A ground-state mean from energy bounds: the XY model in a field on an infinite chain of period three

Each site has a spin ½ with Pauli matrices X, Y, Z, and a string is a product of these. H is the sum of h over all shifts of the site numbers by multiples of 3. Its ground-state energy is e₀ for each copy of h. Enclose ⟨O⟩ in any ground state that those shifts leave unchanged, for
  (a) h = −2X₁X₂ − 2X₂X₃ − 2X₃X₄ + Y₁Y₂ + Y₂Y₃ + Y₃Y₄ − X₁ − X₂ − X₃
    O = X₁X₂ + X₂X₃ + X₃X₄
  (b) h = −3X₁X₂ − 3X₂X₃ − 3X₃X₄ + Y₁Y₂ + Y₂Y₃ + Y₃Y₄ − 2X₁ − 2X₂ − 2X₃
    O = −Y₃Y₄

Bounds are rounded outwards (lower ones down, upper ones up). Percentages come from the rounded numbers as printed.

(a) For an upper bound, start from the state with X₁ = X₂ = X₃ = 1, repeated every three sites. With c = cos θ and s = sin θ, U = exp(iθG/2) has U†PU = cP + i·sPG if P anticommutes with G. Apply U, with all its repeats, in turn for
  G = Z₂Y₃, c₁ = 40/41, s₁ = 9/41
  G = Z₁Y₂, c₂ = 40/41, s₂ = 9/41
  G = Z₃Y₄, c₃ = 40/41, s₃ = 9/41
Only products of the fixed strings have nonzero means in the starting state, so ⟨X₁X₂⟩ = ⟨X₃⟩ = c₁c₃ = 1600/1681, ⟨X₂X₃⟩ = ⟨X₁⟩ = c₂c₃ = 1600/1681, ⟨X₃X₄⟩ = ⟨X₂⟩ = c₁c₂ = 1600/1681, ⟨Y₁Y₂⟩ = −s₂ = −9/41, ⟨Y₂Y₃⟩ = −s₁c₃ = −360/1681, ⟨Y₃Y₄⟩ = −c₁s₃ = −360/1681. This gives ⟨h⟩ = −2·(1600/1681) − 2·(1600/1681) − 2·(1600/1681) − 9/41 − 360/1681 − 360/1681 − 1600/1681 − 1600/1681 − 1600/1681 ≤ −9.2141.

From here on, consider only states that H's shifts leave unchanged, so that a string and its shifts have the same mean. If K = h + λO has ⟨K⟩ ≥ L in every such state, then in a ground state λ⟨O⟩ is at least L minus the trial energy.

For λ = 3/2, K = −(1/2)X₁X₂ − (1/2)X₂X₃ − (1/2)X₃X₄ + Y₁Y₂ + Y₂Y₃ + Y₃Y₄ − X₁ − X₂ − X₃. On any set of mutually anticommuting strings P, Σ⟨P⟩² ≤ 1, because the operator Σ⟨P⟩P has the mean Σ⟨P⟩² and squares to that same number. These inequalities can be added with weights. The weighted sets
  2 × {Y₁Y₂, X₁}
  1 × {Y₁Y₂, X₂}
  1 × {X₁X₂, Y₂Y₃}
  1 × {Y₂Y₃, X₂}
  1 × {X₃X₄, Y₂Y₃}
  1 × {X₂X₃, Y₃Y₄}
  2 × {Y₃Y₄, X₃}
add up to ⟨X₁X₂⟩² + ⟨X₂X₃⟩² + ⟨X₃X₄⟩² + 3⟨Y₁Y₂⟩² + 3⟨Y₂Y₃⟩² + 3⟨Y₃Y₄⟩² + 2⟨X₁⟩² + 2⟨X₂⟩² + 2⟨X₃⟩² ≤ 9. By Cauchy–Schwarz, with each squared coupling divided by its coefficient in that sum,
  ⟨K⟩² ≤ 9·((1/4)/1 + (1/4)/1 + (1/4)/1 + 1/3 + 1/3 + 1/3 + 1/2 + 1/2 + 1/2) = 117/4,
so ⟨O⟩ ≥ (−√(117/4) + 9.2141)/(3/2) ≥ 2.537.

For λ = −4, K = −6X₁X₂ − 6X₂X₃ − 6X₃X₄ + Y₁Y₂ + Y₂Y₃ + Y₃Y₄ − X₁ − X₂ − X₃. The weighted sets
  1 × {Y₁Y₂, X₁}
  1 × {Y₁Y₂, X₂}
  5 × {X₂X₃, Y₁Y₂}
  1 × {X₁X₂, Y₂Y₃}
  6 × {X₃X₄, Y₂Y₃}
  1 × {X₂X₃, Y₃Y₄}
  1 × {Y₃Y₄, X₃}
  5 × {Y₃Y₄, X₄X₅}
add up to 6⟨X₁X₂⟩² + 6⟨X₂X₃⟩² + 6⟨X₃X₄⟩² + 7⟨Y₁Y₂⟩² + 7⟨Y₂Y₃⟩² + 7⟨Y₃Y₄⟩² + ⟨X₁⟩² + ⟨X₂⟩² + ⟨X₃⟩² ≤ 21. By Cauchy–Schwarz,
  ⟨K⟩² ≤ 21·(36/6 + 36/6 + 36/6 + 1/7 + 1/7 + 1/7 + 1 + 1 + 1) = 450,
so ⟨O⟩ ≤ (√450 − 9.2141)/4 ≤ 3.000.

Hence 2.537 ≤ ⟨O⟩ ≤ 3.000, which is 7.7% of [−3, 3]. Numerically (uncertified, on a ring of 12 sites) ⟨O⟩ ≈ 2.916.

(b) For an upper bound, take the state with X₁ = X₂ = X₃ = 1, repeated every three sites. Only products of the fixed strings have nonzero means, so ⟨X₁X₂⟩ = ⟨X₂X₃⟩ = ⟨X₃X₄⟩ = 1, ⟨Y₁Y₂⟩ = ⟨Y₂Y₃⟩ = ⟨Y₃Y₄⟩ = 0. This gives ⟨h⟩ = −3 − 3 − 3 − 2 − 2 − 2 = −15.

For λ = 1, K = −3X₁X₂ − 3X₂X₃ − 3X₃X₄ + Y₁Y₂ + Y₂Y₃ − 2X₁ − 2X₂ − 2X₃. The weighted sets
  2 × {Y₁Y₂, X₁}
  2 × {Y₁Y₂, X₂}
  3 × {X₂X₃, Y₁Y₂}
  3 × {X₁X₂, Y₂Y₃}
  2 × {Y₂Y₃, X₃}
  2 × {X₃X₄, Y₂Y₃}
  1 × {X₃X₄, Y₄Y₅}
add up to 3⟨X₁X₂⟩² + 3⟨X₂X₃⟩² + 3⟨X₃X₄⟩² + 8⟨Y₁Y₂⟩² + 7⟨Y₂Y₃⟩² + 2⟨X₁⟩² + 2⟨X₂⟩² + 2⟨X₃⟩² ≤ 15. By Cauchy–Schwarz,
  ⟨K⟩² ≤ 15·(9/3 + 9/3 + 9/3 + 1/8 + 1/7 + 4/2 + 4/2 + 4/2) = 12825/56,
so ⟨O⟩ ≥ (−√(12825/56) + 15) ≥ −0.134.

For λ = −3, K = −3X₁X₂ − 3X₂X₃ − 3X₃X₄ + Y₁Y₂ + Y₂Y₃ + 4Y₃Y₄ − 2X₁ − 2X₂ − 2X₃. The weighted sets
  2 × {Y₁Y₂, X₂}
  3 × {X₃X₄, Y₂Y₃}
  3 × {X₂X₃, Y₃Y₄}
  2 × {Y₃Y₄, X₃}
  2 × {Y₃Y₄, X₄}
  3 × {Y₃Y₄, X₄X₅}
add up to 3⟨X₁X₂⟩² + 3⟨X₂X₃⟩² + 3⟨X₃X₄⟩² + 2⟨Y₁Y₂⟩² + 3⟨Y₂Y₃⟩² + 10⟨Y₃Y₄⟩² + 2⟨X₁⟩² + 2⟨X₂⟩² + 2⟨X₃⟩² ≤ 15. By Cauchy–Schwarz,
  ⟨K⟩² ≤ 15·(9/3 + 9/3 + 9/3 + 1/2 + 1/3 + 16/10 + 4/2 + 4/2 + 4/2) = 523/2,
so ⟨O⟩ ≤ (√(523/2) − 15)/3 ≤ 0.391.

Hence −0.134 ≤ ⟨O⟩ ≤ 0.391, which is 26% of [−1, 1]. Numerically ⟨O⟩ ≈ 0.100.